A ground-state bootstrap for a spin-½ chain with XIZ, YXY, XZ and Z terms

Each site n ∈ ℤ has a spin ½, with Pauli matrices Xₙ, Yₙ, Zₙ, and

H = Σₙ [−XₙZₙ₊₂ + YₙXₙ₊₁Yₙ₊₂ − XₙZₙ₊₁ − 0.25 Zₙ].

Without a trial state, bound ⟨XₙZₙ₊₁⟩ and the energy per site, e, in every translation-invariant ground state.

Bounds are rounded outwards (lower ones down, upper ones up). Widths and percentages come from the printed bounds.

A ground state is stationary and no local operator A can lower its energy, so ⟨[H, A]⟩ = 0 and ⟨A†[H, A]⟩ ≥ 0. Here

[H, Xₙ] = 2i(−0.25Yₙ − Xₙ₋₁Yₙ − Xₙ₋₂Yₙ − Yₙ₋₂Xₙ₋₁Zₙ − ZₙXₙ₊₁Yₙ₊₂),
[H, Yₙ] = 2i(0.25Xₙ + Xₙ₋₁Xₙ − ZₙZₙ₊₁ + Xₙ₋₂Xₙ − ZₙZₙ₊₂ + Yₙ₋₁ZₙYₙ₊₁),
[H, Zₙ] = 2i(YₙZₙ₊₁ + YₙZₙ₊₂ + Yₙ₋₂Xₙ₋₁Xₙ − Yₙ₋₁YₙYₙ₊₁ + XₙXₙ₊₁Yₙ₊₂).

A semidefinite program over locally translation-invariant density matrices on four spins gives only ⟨XₙZₙ₊₁⟩ ≥ −0.708. Each line adds one equation, or the real part of one inequality, rescaled and with its strings translated to the origin. It was picked for its gain and brevity, from up to 12 violated ones tried at that step. Its value at the previous optimum and the program's new bound follow. Any last steps that gained almost nothing are left out.
- A = X₂ + iX₁Y₂: ⟨2X₁ − 3Z₁ + 8X₁X₂ − 16X₁Z₂ − 16X₁Z₃ + 12Y₁X₂Y₃⟩ ≤ −8 (was 11.31), and now ⟨XₙZₙ₊₁⟩ ≥ −0.541.
- A = Y₁: ⟨X₁ + 4X₁X₂ − 4Z₁Z₂ + 4X₁X₃ − 4Z₁Z₃ + 4Y₁Z₂Y₃⟩ = 0 (was 0.93), and now ⟨XₙZₙ₊₁⟩ ≥ −0.534.
- A = Y₁X₂: ⟨X₁X₂ − Y₁Y₂ + 4X₁X₂X₃ − 4X₁Y₂Y₃ − 4Z₁X₂Z₃ + 4X₁X₃X₄ − 4Y₁Z₂X₃Y₄⟩ = 0 (was 1.75), and now ⟨XₙZₙ₊₁⟩ ≥ −0.524.
- A = 2X₂ + iY₂ + 2iX₁Y₂: ⟨40X₁ − 29Z₁ + 32X₁X₂ − 76X₁Z₂ − 72X₁Z₃ − 32X₁X₂Z₃ + 52Y₁X₂Y₃ − 16X₁X₂Z₄⟩ ≤ −36 (was −29.56), and now ⟨XₙZₙ₊₁⟩ ≥ −0.513.

Starting afresh from ⟨XₙZₙ₊₁⟩ ≤ 0.708:
- A = Y₁ − Y₂ + 2iZ₁X₂: ⟨Z₁ − 8X₁Z₂ − 4Z₁X₂ + 24X₁Z₃ + 8X₁Y₂Y₃ − 28Y₁X₂Y₃⟩ ≥ 0 (was −5.66), and now ⟨XₙZₙ₊₁⟩ ≤ 0.704.
- A = Y₁Z₂: ⟨4Z₁ − X₁Z₂ + 4Y₁Y₂ − 4X₁X₂Z₃ − 4Y₁Y₂Z₃ + 4Z₁Z₂Z₃ − 4Y₁Y₂Z₄ − 4X₁X₃Z₄ − 4Y₁X₂X₃Y₄⟩ = 0 (was −2.23), and now ⟨XₙZₙ₊₁⟩ ≤ 0.700.

Starting afresh from e ≤ 1.652:
- A = X₁X₂ + iX₁Y₂: ⟨8X₁ − 2Z₁ − 10X₁Z₂ + Z₁Z₂ − 10X₁Z₃ + 4X₁Z₂Z₃ + 10Y₁X₂Y₃ + 4X₁Z₃Z₄ − 4Y₁X₂Y₃Z₄⟩ ≤ −1 (was 25.80), and now e ≤ 0.807.
- A = 2X₂ − iY₂ + 2iX₁Y₂: ⟨24X₁ − 3Z₁ − 32X₁X₂ + 68X₁Z₂ + 72X₁Z₃ − 32X₁X₂Z₃ − 52Y₁X₂Y₃ − 16X₁X₂Z₄⟩ ≥ 28 (was −112.08), and now e ≤ 0.161.
- A = 2Z₁ − iY₁Z₂: ⟨Z₁ + 28X₁Z₂ − 16Z₁Z₂ + 28X₁Z₃ − 56Y₁X₂Y₃ − 16Z₁Y₂Y₃⟩ ≥ 16 (was −21.92), and now e ≤ 0.004.

The state may be averaged over complex conjugation and over the Pauli strings that commute with H, which settles many equations. With the remaining ones that fit the window (for single strings A within it), and the inequalities of all A on k adjacent spins, the bounds are as follows. Widths are those of e, relative to the estimate |e| ≈ 1.376 from the trial state below.

spins | k | equations | ⟨XₙZₙ₊₁⟩ | e | width / |e| | time
3 | 1 | 1 | −0.658 to 0.708 | −2.035 to 0.033 | 150% | 0.06 s
4 | 2 | 5 | −0.458 to 0.684 | −1.606 to −0.330 | 93% | 0.2 s
5 | 3 | 22 | −0.036 to 0.586 | −1.4637 to −0.830 | 46% | 2 s
6 | 3 | 92 | 0.024 to 0.559 | −1.422 to −0.856 | 41% | 24 s

A matrix-product state of bond dimension 32 has ⟨XₙZₙ₊₁⟩ = 0.3794 and proves e ≤ −1.376. On five spins:

conditions | ⟨XₙZₙ₊₁⟩
equations only | −0.644 to 0.638
equations, k = 1 | −0.499 to 0.638
equations, k = 2 | −0.338 to 0.622
equations, k = 3 | −0.036 to 0.586
e ≤ −1.376 only | 0.129 to 0.569
equations, k = 3, e ≤ −1.376 | 0.202 to 0.536

The interval from commutators, of width 0.622, is 1.4 times wider than the one from the trial energy, of width 0.440. On five spins positivity alone gives e ≥ −1.4765, and commutators raise that to −1.4637, closing about 13% of its gap to −1.376. Without a trial state, the best bounds are 0.024 ≤ ⟨XₙZₙ₊₁⟩ ≤ 0.559 and −1.422 ≤ e ≤ −0.856. They come from the first table's row for six spins. The programs' certificates are not printed.